Ground-state bootstrap of a Fermi–Pasta–Ulam–Tsingou chain with fixed ends

On the whole of ℝ³, with ħ = 1, H = 0.5p_x² + 0.5p_y² + 0.25p_z² + V and
  V = −0.5[x² + (y − x)² + (z − y)² + z²] + 0.1[x³ + (y − x)³ + (z − y)³ − z³] + [x⁴ + (y − x)⁴ + (z − y)⁴ + z⁴].
Bound the ground energy E₀ on both sides.

Bounds, including derived ones, are rounded outwards (lower ones down, upper ones up). Widths, growth factors and percentages come from the printed numbers.

Expanded, V = 2x⁴ − 4x³y + 6x²y² − 4xy³ + 2y⁴ − 4y³z + 6y²z² − 4yz³ + 2z⁴ + 0.3x²y − 0.3xy² + 0.3y²z − 0.3yz² − x² + xy − y² + yz − z². The partial derivatives of V are
  V_x = 8x³ − 12x²y + 12xy² − 4y³ + 0.6xy − 0.3y² − 2x + y
  V_y = −4x³ + 12x²y − 12xy² + 8y³ − 12y²z + 12yz² − 4z³ + 0.3x² − 0.6xy + 0.6yz − 0.3z² + x − 2y + z
  V_z = −4y³ + 12y²z − 12yz² + 8z³ + 0.3y² − 0.6yz + y − 2z
Stationarity, ⟨[H, O]⟩ = 0, gives
  O = xp_x: ⟨p_x²⟩ = 8⟨x⁴⟩ − 12⟨x³y⟩ + 12⟨x²y²⟩ − 4⟨xy³⟩ + 0.6⟨x²y⟩ − 0.3⟨xy²⟩ − 2⟨x²⟩ + ⟨xy⟩
  O = yp_y: ⟨p_y²⟩ = −4⟨x³y⟩ + 12⟨x²y²⟩ − 12⟨xy³⟩ + 8⟨y⁴⟩ − 12⟨y³z⟩ + 12⟨y²z²⟩ − 4⟨yz³⟩ + 0.3⟨x²y⟩ − 0.6⟨xy²⟩ + 0.6⟨y²z⟩ − 0.3⟨yz²⟩ + ⟨xy⟩ − 2⟨y²⟩ + ⟨yz⟩
  O = zp_z: ⟨p_z²⟩ = −8⟨y³z⟩ + 24⟨y²z²⟩ − 24⟨yz³⟩ + 16⟨z⁴⟩ + 0.6⟨y²z⟩ − 1.2⟨yz²⟩ + 2⟨yz⟩ − 4⟨z²⟩
  O = p_x: 8⟨x³⟩ − 12⟨x²y⟩ + 12⟨xy²⟩ − 4⟨y³⟩ + 0.6⟨xy⟩ − 0.3⟨y²⟩ − 2⟨x⟩ + ⟨y⟩ = 0
  O = p_y: −4⟨x³⟩ + 12⟨x²y⟩ − 12⟨xy²⟩ + 8⟨y³⟩ − 12⟨y²z⟩ + 12⟨yz²⟩ − 4⟨z³⟩ + 0.3⟨x²⟩ − 0.6⟨xy⟩ + 0.6⟨yz⟩ − 0.3⟨z²⟩ + ⟨x⟩ − 2⟨y⟩ + ⟨z⟩ = 0
So E₀ = ⟨ε⟩, with ε = 6x⁴ − 12x³y + 18x²y² − 12xy³ + 6y⁴ − 12y³z + 18y²z² − 12yz³ + 6z⁴ + 0.75x²y − 0.75xy² + 0.75y²z − 0.75yz² − 2x² + 2xy − 2y² + 2yz − 2z².

Every state has ⟨O†O⟩ ≥ 0, and the ground state also has ⟨O†[H, O]⟩ ≥ 0, as O cannot lower its energy. For O = ∂_x + W, with a polynomial W, these are ⟨P⟩ ≥ 0 and ⟨N⟩ ≥ 0, where
  P = xV_x + W² − W_x, N = ½V_xx − 2WV_x + 0.5W_x² + 0.5W_y² + 0.25W_z², and likewise in the other variables, with their own ⟨p²⟩ from above as the first term of P.

From below:
  O = ∂_x + 1.4x − 0.5y − 0.1z + 0.1xy − 0.1y²: P₁ = 8x⁴ − 12x³y + 12.01x²y² − 4.02xy³ + 0.01y⁴ + 0.88x²y − 0.68xy² − 0.02xyz + 0.1y³ + 0.02y²z − 0.04x² − 0.4xy − 0.28xz + 0.25y² + 0.1yz + 0.01z² − 0.1y − 1.4
  O = ∂_y − 0.5x + 1.4y − 0.5z + 0.1x² − 0.1xy + 0.1yz − 0.1z²: P₂ = 0.01x⁴ − 4.02x³y + 12.01x²y² + 0.02x²yz − 0.02x²z² − 12xy³ − 0.02xy²z + 0.02xyz² + 8y⁴ − 12y³z + 12.01y²z² − 4.02yz³ + 0.01z⁴ − 0.1x³ + 0.68x²y − 0.1x²z − 0.88xy² + 0.1xz² + 0.88y²z − 0.68yz² + 0.1z³ + 0.25x² − 0.4xy + 0.5xz − 0.04y² − 0.4yz + 0.25z² + 0.1x − 0.1z − 1.4
  O = ∂_z − 0.1x − 0.5y + 1.6z + 0.1y² − 0.1yz − 0.1z²: P₃ = 0.01y⁴ − 8.02y³z + 23.99y²z² − 23.98yz³ + 16.01z⁴ − 0.02xy² + 0.02xyz + 0.02xz² − 0.1y³ + 1.02y²z − 1.42yz² − 0.32z³ + 0.01x² + 0.1xy − 0.32xz + 0.25y² + 0.4yz − 1.44z² + 0.1y + 0.2z − 1.6
  ε − 0.5P₁ − 0.5P₂ − 0.25P₃ = 1.995x⁴ − 3.99x³y + 5.99x²y² − 0.01x²yz + 0.01x²z² − 3.99xy³ + 0.01xy²z − 0.01xyz² + 1.9925y⁴ − 3.995y³z + 5.9975y²z² − 3.995yz³ + 1.9925z⁴ + 0.05x³ − 0.03x²y + 0.05x²z + 0.035xy² + 0.005xyz − 0.055xz² − 0.025y³ + 0.045y²z − 0.055yz² + 0.03z³ − 2.1075x² + 2.375xy − 0.03xz − 2.1675y² + 2.05yz − 1.77z² − 0.05x + 0.025y + 1.8
This is 0.77 plus a sum of squares, whose exact Gram matrix has size 9.
Hence E₀ ≥ 0.77.

From above:
  O = ∂_x + 4x − 0.2y − 0.1z: N₄ = −64x⁴ + 99.2x³y + 1.6x³z − 100.8x²y² − 2.4x²yz + 36.8xy³ + 2.4xy²z − 1.6y⁴ − 0.8y³z − 4.8x²y + 2.64xy² + 0.12xyz − 0.12y³ − 0.06y²z + 28x² − 20.8xy − 0.4xz + 6.4y² + 0.2yz + 0.3y + 7.0225
  O = ∂_y − 0.2x + 4y − 0.1z: N₅ = −1.6x⁴ + 36.8x³y − 0.8x³z − 100.8x²y² + 2.4x²yz + 99.2xy³ − 7.2xy²z + 4.8xyz² − 1.6xz³ − 64y⁴ + 97.6y³z − 98.4y²z² + 34.4yz³ − 0.8z⁴ + 0.12x³ − 2.64x²y + 0.06x²z + 4.8xy² + 0.12xyz − 0.12xz² − 4.8y²z + 2.52yz² − 0.06z³ + 6.4x² − 20.8xy + 0.6xz + 28y² − 20.4yz + 6.2z² − 0.3x + 0.3z + 7.0225
  O = ∂_z − 0.1x − 0.1y + 5.3z: N₆ = −0.8xy³ + 2.4xy²z − 2.4xyz² + 1.6xz³ − 0.8y⁴ + 44.8y³z − 129.6y²z² + 128.8yz³ − 84.8z⁴ + 0.06xy² − 0.12xyz + 0.06y³ − 3.3y²z + 6.36yz² + 0.2xy − 0.4xz + 6.2y² − 23yz + 33.2z² − 0.3y + 6.0325
  −ε − 0.11N₄ − 0.12N₅ − 0.083N₆ + 0.01V_y + 0.01V_z = 1.232x⁴ − 3.328x³y − 0.08x³z + 5.184x²y² − 0.024x²yz − 3.8856xy³ + 0.4008xy²z − 0.3768xyz² + 0.0592xz³ + 1.9224y⁴ − 3.3424y³z + 4.5648y²z² − 2.8184yz³ + 1.1344z⁴ − 0.0544x³ + 0.2148x²y − 0.0072x²z − 0.24138xy² − 0.01764xyz + 0.0144xz² + 0.04822y³ + 0.1065y²z − 0.08028yz² + 0.0472z³ − 1.845x² + 2.7614xy + 0.0052xz − 2.5756y² + 2.335yz − 1.5026z² + 0.046x − 0.0181y − 0.046z − 2.1158725
This is −3.4 plus a sum of squares, whose exact Gram matrix has size 10.
Hence E₀ ≤ 3.4.

Give weight 1 to x, y and z and weight 2 to each momentum. Both conditions, for all O up to a total weight, and stationarity, for products of two such O, form a semidefinite program in the moments. Its least and greatest ⟨H⟩ bound E₀, and its duals are checked exactly. The width between the bounds is relative to the zero-point energy, E₀ − min V ≈ 2.08.

constraints | free moments | lower | upper | width | seconds
⟨V⟩ with position moments only | 34 | −0.2526 | none | — | 0.03
weight 2, without ⟨O†[H, O]⟩ ≥ 0 | 28 | 0.86 | none | — | 0.05
weight 2 (13 operators) | 46 | 0.86 | 3.04 | 1.0 | 0.1
weight 3 (32 operators) | 134 | 1.819 | 1.96 | 0.068 | 2
weight 4 (71 operators) | 263 | 1.83109 | 1.8337 | 0.0013 | 30

Trial states give E₀ ≤ 2.11 (Hartree product) and E₀ ≤ 1.83122 (24 oscillator states a variable). The bootstrap's upper bound passes the first at weight 3.

With constraints left out at weight 3, each bound's distance from the opposite end of the best interval, [1.83109, 1.83122], grows by the factor in brackets:

restriction | lower | upper
no O above weight 2 mixes variables | 1.48 (×29) | 2.44 (×4.7)
no O above weight 2 mixes three variables | 1.818 (×1.1) | 1.96 (×1.0)
⟨O†[H, O]⟩ ≥ 0 only to weight 2, stationarity kept | 0.86 (×79) | 3.04 (×9.4)
⟨O†O⟩ only to weight 2 | 0.86 (×79) | 3.04 (×9.4)
no O of weight 3 acts on x | 1.41 (×34) | 2.56 (×5.7)

The same constraints bound other means. The further columns are uncertified.

mean of | certified at weight 3 | a loose optimum at weight 2, without ⟨O†[H, O]⟩ ≥ 0 | Hartree product state
x | [−0.034, 0.036] | 0.0012 | 0.0050
y | [−0.051, 0.037] | −0.0034 | −0.0089
z | [−0.053, 0.028] | −0.0060 | −0.021
x² | [0.263, 0.299] | 0.45 | 0.22
y² | [0.278, 0.332] | 0.48 | 0.19
z² | [0.212, 0.248] | 0.39 | 0.18
xy | [0.091, 0.128] | 0.19 | 0 within 10⁻⁴
yz | [0.081, 0.118] | 0.18 | 0.00019
xz | [0.031, 0.068] | 0.10 | −0.00011

The variance of x is at least 0.261, so the dipole sum rule makes its polarizability at least 4 × 0.261² ≥ 0.272. A Gaussian with variances 0.22, 0.19 and 0.17, centred at (0, −0.01, −0.02), gives E₀ ≤ 2.139, above the best upper bound by 15% of the zero-point energy. The harmonic approximation min V + ½Σω, with min V ≈ −0.25 and ω ≈ 1.00, 1.67, 2.37, gives 2.27, which is provably too high.